One electron on the bare nuclei of C₄H₆O₂ (SMILES CC(=O)C(C)=O)

The 12 nuclei of C₄H₆O₂ are fixed by this idealized Z-matrix, in bohr and degrees:
C1
C2 C1 2.85
O3 C2 2.3 C1 124
C4 C2 2.85 C1 116 O3 180
C5 C4 2.85 C2 116 C1 180
O6 C4 2.3 C2 120 C1 0
H7 C1 2.05 C2 109 O3 0
H8 C1 2.05 C2 110 O3 120
H9 C1 2.05 C2 110 O3 −120
H10 C5 2.05 C4 109 C2 180
H11 C5 2.05 C4 110 C2 −60
H12 C5 2.05 C4 110 C2 60
One nonrelativistic electron in ℝ³ has H = −½Δ − Σ Zᵢ/rᵢ in atomic units. We enclose the deepest levels of this ion, C₄H₆O₂⁴⁵⁺.

Bounds are rounded outwards (lower ones down, upper ones up). Percentages come from the printed numbers.

Near a nucleus Z, the other 11 attract by Φ + U₁ + U₂ + …, where the multipole Uₗ has the angular mean square (Mₗrˡ)²/(2l+1), so M₁ is the field. Its 1s level should be near e = −Z²/2 − Φ. Distances are shown rounded, but all sums use them unrounded.
C1 and C5: Φ = 6/2.85 + 8/4.55 + 6/4.83 + 6/7.41 + 8/5.28 + 3×1/2.05 + 1/8.85 + 2×1/7.99 ≈ 9.255, so e ≈ −27.255. The fields at C1, 0.74 from C2, 0.39 from O3, 0.29 from O6, 0.26 from C4 and 7 more, combine to M₁ = 1.39; M₂ = 0.260 and M₃ = 0.202.
C2 and C4: Φ = 2×6/2.85 + 8/2.3 + 6/4.83 + 8/4.47 + 1/4.02 + 2×1/4.04 + 1/6.56 + 2×1/5.33 ≈ 11.992, so e ≈ −29.992. The fields at C2, 1.5 from O3, 0.74 from C1, 0.74 from C4, 0.40 from O6 and 7 more, combine to M₁ = 0.564; M₂ = 0.760 and M₃ = 0.387.
O3 and O6: Φ = 6/4.55 + 6/2.3 + 6/4.47 + 6/5.28 + 8/6.51 + 1/4.80 + 2×1/5.87 + 1/7.29 + 2×1/5.24 ≈ 8.702, so e ≈ −40.702. The fields at O3, 1.1 from C2, 0.30 from C4, 0.29 from C1, 0.22 from C5 and 7 more, combine to M₁ = 2.01; M₂ = 0.586 and M₃ = 0.221.

Cutting space into disjoint balls and their exterior, with Neumann conditions, lowers every level. For a nucleus alone in a ball of radius d, the slopes of hydrogen's regular s and p solutions at Zd give floors, in units of Z²: O (d = 1) has its first two levels above −0.501×64 and −0.159×64; C (d = 0.9) has its first two levels above −0.504×36 and −0.183×36; H (d = 0.6) has no level under −2.557. In C2's ball the others attract by at most Σ Z/(distance − 0.9) ≈ 2×6/1.95 + 8/1.4 + 6/3.93 + 8/3.57 + 1/3.12 + 2×1/3.14 + 1/5.66 + 2×1/4.43, which rounds up to 17.3. The exterior's potential is harmonic, so it is lowest on some ball's surface. For each ball, here are that attraction, the floors under its first two levels, and the floor under the potential on its surface.
ball | others | first | second | surface
C1, C5 | 12.6 | −30.8 | −19.2 | −19.3
C2, C4 | 17.3 | −35.5 | −23.9 | −24.0
O3, O6 | 12.2 | −44.3 | −22.4 | −20.2
H8 (the worst H) | 12.4 | −15.0 | – | −14.1
So at most 6 levels lie under ρ = −24, set by C2's surface, and the ground energy is at least −44.3, against −1058 for the united atom.

With that count, Temple's lower bound lies about σ²/(−24 − e) under the energy of a trial function with variance σ². A plain 1s has σ² ≈ M₁²/Z² + 9M₂²/2Z⁴ + 45M₃²/Z⁶. The factor 1 + Σ Uₗ(1/(lZ²) + r/((l+1)Z)), over l ≤ L, cancels those multipoles and gains about 9M₁²/4Z⁴ + 15M₂²/2Z⁶ + 525M₃²/8Z⁸.
C1 and C5: σ² ≈ 1.39²/36 + 0.260²/288 + 0.202²/1037 ≈ 0.054, and with every remainder bounded it is at most 0.055, costing 0.055/3.26 = 0.017. Polarizing gains 0.0034 + 1.1×10⁻⁵ + 1.6×10⁻⁶, and leaves σ² ≤ 0.00060, 0.00017, 0.00012 for L = 1, 2, 3.
C2 and C4: σ² ≈ 0.564²/36 + 0.760²/288 + 0.387²/1037 ≈ 0.011, and with every remainder bounded it is at most 0.012, costing 0.012/5.99 = 0.0020. Polarizing gains 0.00055 + 9.3×10⁻⁵ + 5.9×10⁻⁶, and leaves σ² ≤ 0.0024, 0.00022, 3.2×10⁻⁵ for L = 1, 2, 3.
O3 and O6: σ² ≈ 2.01²/64 + 0.586²/910 + 0.221²/5825 ≈ 0.064, and with every remainder bounded it is at most 0.064, costing 0.064/16.7 = 0.0038. Polarizing gains 0.0022 + 9.8×10⁻⁶ + 1.9×10⁻⁷, and leaves σ² ≤ 0.00058, 5.3×10⁻⁵, 4.1×10⁻⁵ for L = 1, 2, 3.

Lehmann's method treats the 6 functions together: if (H−λ)(H−ρ) is negative on the span of m of them, m levels lie between λ and ρ. Terms between sites are bounded by Cauchy–Schwarz. This and Ritz's upper bounds take 0.8 s of interval arithmetic. The table has each level's enclosure without polarization, its widths before rounding as L grows, and the best enclosure.
level | near | L=0 | widths at L=1, 2, 3 | best | width/Φ
1 | O3/O6 | [−40.7059, −40.7019] | 3×10⁻⁵, 3×10⁻⁶, 2×10⁻⁶ | [−40.704246, −40.704243] | 3×10⁻⁵%
2 | O3/O6 | [−40.7059, −40.7019] | 3×10⁻⁵, 3×10⁻⁶, 2×10⁻⁶ | [−40.704246, −40.704243] | 3×10⁻⁵%
3 | C2/C4 | [−29.9948, −29.9923] | 0.001, 0.0008, 0.0009 | [−29.9938, −29.9929] | 0.008%
4 | C2/C4 | [−29.9943, −29.9918] | 0.001, 0.0008, 0.0009 | [−29.9931, −29.9923] | 0.007%
5 | C1/C5 | [−27.272, −27.254] | 0.0002, 5×10⁻⁵, 3×10⁻⁵ | [−27.25834, −27.25829] | 0.0005%
6 | C1/C5 | [−27.272, −27.254] | 0.0002, 5×10⁻⁵, 3×10⁻⁵ | [−27.25834, −27.25829] | 0.0005%

C2 and C4, 2.85 apart, have an element of H − e of at most 0.0009 between their functions, which limits the widths more than σ² does. Levels 3 and 4 aren't resolved, and differ by at most 0.0015. The C levels spread over at least 2.73, from C2/C4 up to C1/C5. The balls' −44.3 was 8.8% too low.